Three strictly correlated electrons in a nanocrystal of 9 cubes

In continuous space, the density ρ is constant on unit cubes, listed with their lowest corners: A (0,0,0) 0.2, B (1,0,0) 0.35, C (0,1,0) 0.15, D (1,1,0) 0.2, E (0,0,1) 0.35, F (1,0,1) 0.95, G (0,1,1) 0.2, H (1,1,1) 0.3, J (1,0,2) 0.3. Pairs at distance d repel with w = 1/d. V is the least mean repulsion of any plan, a joint distribution of the 3 positions with density ρ.

Bounds on V are rounded outwards (lower ones down, upper ones up). Gaps come from the printed numbers.

With ∫rρ = (3.6, 2.35, 3.9) and ∫r²ρ = 14.30, the mean d² of a pair is at most (14.30 − 33.69/3) = 3.07, which would need a fixed centre of mass. As w is falling and convex in d², V ≥ 1.712.

A plan on cell centres becomes a continuous one, with the same distances, when all particles slide together across their cells. This one gives V ≤ 2.285:
probability | cells | d² | repulsion, rounded
0.2 | AFH | 2, 3, 1 | 0.707 + 0.577 + 1.000 = 2.284
0.05 | BEJ | 2, 4, 2 | 0.707 + 0.500 + 0.707 = 1.914
0.2 | BFG | 1, 3, 2 | 1.000 + 0.577 + 0.707 = 2.284
0.1 | BFJ | 1, 4, 1 | 1.000 + 0.500 + 1.000 = 2.500
0.15 | CFJ | 3, 6, 1 | 0.577 + 0.408 + 1.000 = 1.985
0.2 | DEF | 3, 2, 1 | 0.577 + 0.707 + 1.000 = 2.284
0.1 | EFH | 1, 2, 1 | 1.000 + 0.707 + 1.000 = 2.707

For a lower bound, take any plan and round each coordinate up or down at random, independently and without bias, to a mesh of spacing h. That adds a variance of h²/6 on average, so if w″ ≤ κ the repulsion rises by at most κh²/6 for each pair and axis, or 3κh²/2 in all. Lowering 1/d to (3c² − d²)/(2c³) for d < c makes κ = 2/c³. Whatever the plan, each cell's weight goes equally to its corners, giving node occupations m. So for any potential u on the nodes, the rounded plan costs at least the mesh bound, Σmu + min(repulsion − Σu), minimized over all their configurations. For h = 1 and c = 2, with an optimal u rounded:
y = 0, z = 0, x = 0, 1, 2: m = 0.025, 0.06875, 0.04375; u = 0.072, 0.266, 0.174
y = 1, z = 0, x = 0, 1, 2: m = 0.04375, 0.1125, 0.06875; u = 0.148, 0.341, 0.263
y = 2, z = 0, x = 0, 1, 2: m = 0.01875, 0.04375, 0.025; u = 0.034, 0.148, 0.07
y = 0, z = 1, x = 0, 1, 2: m = 0.06875, 0.23125, 0.1625; u = 0.266, 0.492, 0.391
y = 1, z = 1, x = 0, 1, 2: m = 0.1125, 0.3375, 0.225; u = 0.351, 0.593, 0.49
y = 2, z = 1, x = 0, 1, 2: m = 0.04375, 0.10625, 0.0625; u = 0.148, 0.349, 0.263
y = 0, z = 2, x = 0, 1, 2: m = 0.04375, 0.2, 0.15625; u = 0.184, 0.4, 0.309
y = 1, z = 2, x = 0, 1, 2: m = 0.06875, 0.2625, 0.19375; u = 0.273, 0.5, 0.398
y = 2, z = 2, x = 0, 1, 2: m = 0.025, 0.0625, 0.0375; u = 0.08, 0.273, 0.181
y = 0, z = 3, x = 1, 2: m = 0.0375, 0.0375; u = 0.078, 0
y = 1, z = 3, x = 1, 2: m = 0.0375, 0.0375; u = 0.158, 0.078
Rounded down, Σmu is 1.1060 and the minimum is 0.3784, with particles at (1, 0, 0), (1, 1, 2) and (1, 1, 2).

Finer meshes, with upper bounds from sliding plans across cells of side h (the best of which stands for V in gap/V), give
h | nodes | c | mesh bound | 3κh²/2, rounded up | V ≥ | V ≤ | gap/V | time
1 | 31 | 2 | 1.484 | 0.375 | 1.109 | 2.285 | 62% | 0.02 s
1/2 | 143 | 1.7 | 1.703 | 0.153 | 1.550 | 1.952 | 21% | 0.2 s
1/3 | 391 | 1.5 | 1.783 | 0.099 | 1.684 | 1.901 | 11% | 4 s
None of these lower bounds beats the first one, from the moments.

Averages over the finest plan (uncertified):
one electron in | the others' centre | nearest neighbour
A, around (0.5, 0.5, 0.5) | (1.5, 0.8, 1.6) | 1.5
B, around (1.5, 0.5, 0.5) | (1.1, 0.9, 1.7) | 1.4
C, around (0.5, 1.5, 0.5) | (1.4, 0.6, 1.5) | 1.7
D, around (1.5, 1.5, 0.5) | (1.2, 0.5, 1.6) | 1.5
E, around (0.5, 0.5, 1.5) | (1.6, 0.9, 1.2) | 1.4
F, around (1.5, 0.5, 1.5) | (1.0, 0.9, 1.2) | 1.3
G, around (0.5, 1.5, 1.5) | (1.5, 0.5, 1.3) | 1.5
H, around (1.5, 1.5, 1.5) | (1.1, 0.4, 1.1) | 1.4
J, around (1.5, 0.5, 2.5) | (1.1, 0.9, 1.0) | 1.5